The spin of three strongly repelling electrons on a ring of 5 sites

The five sites have one orbital each, and the five bonds are 1–2–3–4–5 and 1–5. The Hamiltonian is H = −t Σ hᵢⱼ + U Σ nᵢ↑nᵢ↓, where hᵢⱼ = Σσ (c†ᵢσ cⱼσ + h.c.) hops along a bond. Here t = 1, so energies are in units of t.

This finite Hubbard model holds three electrons, and E(S) is its lowest energy with total spin S. Which spin does the ground state have at large U, and from which U on can that be proved?

Each U that suffices for the proof is rounded up, and any U up to which a trial state wins is rounded down. Ratios come from the printed numbers.

The one-electron levels are −2, −0.61803 (twice) and 1.61803 (twice). The fully polarized state fills the lowest three, for an energy of −3.2361 at any U. Let T be the hopping, P project on states with no doubly occupied site, and Q = 1 − P. At U = ∞ only PTP is left.

S | multiplets in P | in Q | lowest of T | lowest of PTP
1/2 | 20 | 20 | −4.6180 | −2.9563
3/2 | 10 | 0 | −3.2361 | −3.2361

The quartet wins at U = ∞, and since that state feels no repulsion, its energy E* ≈ −3.2361 is an upper bound at every U. For another spin, let γ be the height of PTP above E*, and κ the depth of T below E*, so that Q(H − E*)Q ≥ U − κ. With B = QTP, the Schur complement shows that this spin lies above E* once U > κ + ‖B(PTP − E*)⁻¹B†‖, and more crudely once U > κ + ‖B‖²/γ. For S = 1/2 the crude value is about 1.3819 + 8.46/0.2798. Keeping all of QHQ gives the exact U at which the spin passes E*. Each value is rounded up and verified (0.01 s in all), and covers every larger U.

S | κ | γ | ‖B‖² | U that suffices: crude | with the resolvent | with all of QHQ
1/2 | 1.3819 | 0.2798 | 8.46 | 31.7 | 16.1 | 12.9

So the ground state is a quartet for every U ≥ 12.9. The crude test asks for 2.5 times that, and the resolvent for 1.25 times. A trial state with S = 1/2 beats E* at U = 12.8 and below. Uncertified values of E(S) − E*, for the spins that depend on U, are:

U | S = 1/2
0.5 | −1.195
1 | −1.034
2 | −0.776
5 | −0.343
10 | −0.071
20 | 0.096
50 | 0.205

Other electron numbers N < 5 go the same way. Near ties at U = ∞ are left undecided. Each other spin listed has no states in Q, and so stays above E* at every U.

N | E* | other S | κ | γ
2 | −3.2361 (S = 0) | 1 | −0.6181 | 0.6181
4 | −2.000 (S = 0 or 1, within 0.01) | – | – | –